The ground-state spin of spins 1/2 and 2 on an icosahedron

Sites 1, 2, 3, 5…11 have spin s = 2; sites 4, 12 have spin s = 1/2. H = Σ J Sᵢ·Sⱼ over 30 bonds:
J = 1 on the path 1–2–…–12, 1–3, 1–6, 1–10, 1–12, 2–4, 2–9, 2–10, 3–5, 3–6, 4–8, 4–9, 5–7, 5–8, 6–12, 7–11, 7–12, 8–11, 9–11, 10–12
Without diagonalizing, which total spin from 0 to 21 has the least energy E(S)? M is the total Sᶻ.

Bounds, including those in the coupled state's steps, are rounded outwards (lower ones down, upper ones up). Differences and the percentage come from the printed bounds.

Lieb–Mattis fails on the loop 1–2–3–1, with its 3 antiferromagnetic bonds. A best collinear state turns 2, 3, 6, 7, 8, 10 down and frustrates 10 bonds, for an energy −90 + 2×28 = −34 and |M| = 3. Others tie with it at |M| = 0.

S(A) sums the spins on the sites A, and a ⊗ b → c gives the sizes of two spins and of their sum. In a coupled state Sᵢ acts as gᵢS(A) (projection theorem), with g = 1 at first. Joining A to B adds the energy K times the product S(A)·S(B), where K = Σ J gᵢgⱼ over the bonds between them:
  Align S(1,11) to 4: g = 1/2.
  Align S(2,8) to 4: g = 1/2.
  Align S(3,7) to 4: g = 1/2.
  Align S(4,9) to 5/2: g = 1/5 for s = 1/2 and 4/5 for s = 2, inner bonds 1×1 = 1.
  Align S(10,12) to 5/2: g = 1/5 for s = 1/2 and 4/5 for s = 2, inner bonds 1×1 = 1.
  S(2,8) with S(4,9), 4 ⊗ 5/2 → 3/2: product (3.75 − 20 − 8.75)/2 = −12.5, K = 2×1×(1/5)×(1/2) + 2×1×(1/2)×(4/5) = 1, energy −12.5; g scales by (20 − 12.5)/3.75 = 2 and −1.
  S(2,4,8,9) with S₆, 3/2 ⊗ 2 → 7/2: product (15.75 − 3.75 − 6)/2 = 3, K = 0, energy 0; g scales by (3.75 + 3)/15.75 = 3/7 and 4/7.
  S(1,11) with S(10,12), 4 ⊗ 5/2 → 3/2: product (3.75 − 20 − 8.75)/2 = −12.5, K = 2×1×(1/2)×(4/5) + 2×1×(1/5)×(1/2) = 1, energy −12.5; g scales by (20 − 12.5)/3.75 = 2 and −1.
  S(2,4,6,8,9) with S(3,7), 7/2 ⊗ 4 → 7/2: product (15.75 − 15.75 − 20)/2 = −10, K = 2×1×(3/7)×(1/2) + 1×(−3/35)×(1/2) + 2×1×(1/2)×(4/7) = 67/70, energy −67/7; g scales by (15.75 − 10)/15.75 = 23/63 and 40/63.
  S(1,10,11,12) with S₅, 3/2 ⊗ 2 → 7/2: product (15.75 − 3.75 − 6)/2 = 3, K = 0, energy 0; g scales by (3.75 + 3)/15.75 = 3/7 and 4/7.
  S(1,5,10,11,12) with S(2,3,4,6,7,8,9), 7/2 ⊗ 7/2 → 0: product (0 − 15.75 − 15.75)/2 = −15.75, K = 8058/8575, energy < −14.800.
So min E ≤ 2×1 − 2×12.5 − 67/7 − 14.800 < −47.371, with S = 0. A matrix-product state certifies E(0) ≤ −54.275. Any sector with a lower bound above that is out.

Split H − 5M into solvable pieces and their symmetry images, whose minima add up to a lower bound. M′ is a piece's own M:
  0.25 S(1,2,3)² − M′ is least at spin 1: 0.25×2 − 1×1 = −0.5 [10 images]
  0.25 S(1,6,12)² − M′ is least at spin 3/2: 0.25×3.75 − 1×(3/2) = −0.5625 [10 images]
Bonds in several pieces get their full J: 2×0.5 = 1 on 1–2, 1–6, 1–12 (and bonds equivalent by symmetry). The pieces' fields total 5×1 = 5 on every site. Subtract the squares' s(s+1) terms, 76.875. The sum is −10×0.5 − 10×0.5625 − 76.875 = −87.5, so at M = S, E(S) ≥ −87.5 + 5S. That reaches −54.275 at S ≈ 6.65, and excludes S ≥ 7.

A moment bound minimizes ⟨H⟩ requiring only ⟨O†O⟩ ≥ 0 for spin polynomials O of a given degree (at degree 3, scalars and vectors on connected sites), and that S² acts as S(S+1) in the moments used. Optimality adds two facts about a sector's lowest state: ⟨[H, Sᵢ·Sⱼ×Sₖ]⟩ = 0, and ⟨[O, [H, O]]⟩ ≥ 0 for O = Σ c Sᵢ·Sⱼ. Certified bounds on E(S) (costs are for S = 0), with a dash where one wasn't run:
S | multiplets | degree 1 (8 moments, <0.1 s) ≥ | degree 2 (143, 0.1 s) ≥ | + optimality (143, 0.4 s) ≥ | + degree 3 (1448, 5 s) ≥ | trial ≤
0 | 76,770 | −68.760 | −55.812 | −55.499 | −54.556 | −54.275
1 | 220,420 | −68.157 | −55.235 | −54.920 | −54.080 | −53.680
2 | 336,425 | −66.951 | −53.997 | – | – | –
3 | 412,531 | −65.142 | −52.115 | – | – | –
4 | 443,991 | −62.730 | −49.608 | – | – | –
5 | 433,709 | −59.715 | −46.475 | – | – | –
6 | 390,634 | −56.096 | −42.706 | – | – | –
The spins not listed are already excluded.

Degree 1 removes none; degree 2 removes S = 2 to 6; optimality removes none; degree 3 removes S = 1. E(0) is enclosed to 0.281 (0.52% of 54.275). So the ground state has S = 0. The lowest level of another spin lies between −54.08 + 54.275 = 0.195 and −53.68 + 54.556 = 0.876 higher.

Uncertified, symmetrized ⟨Sᵢ·Sⱼ⟩ at S = 0 in the last relaxation (trial state in brackets), for one bond of each symmetry class: −1.54 (−1.52) on 1–2, −3.70 (−3.69) on 1–6, −0.22 (−0.21) on 1–12.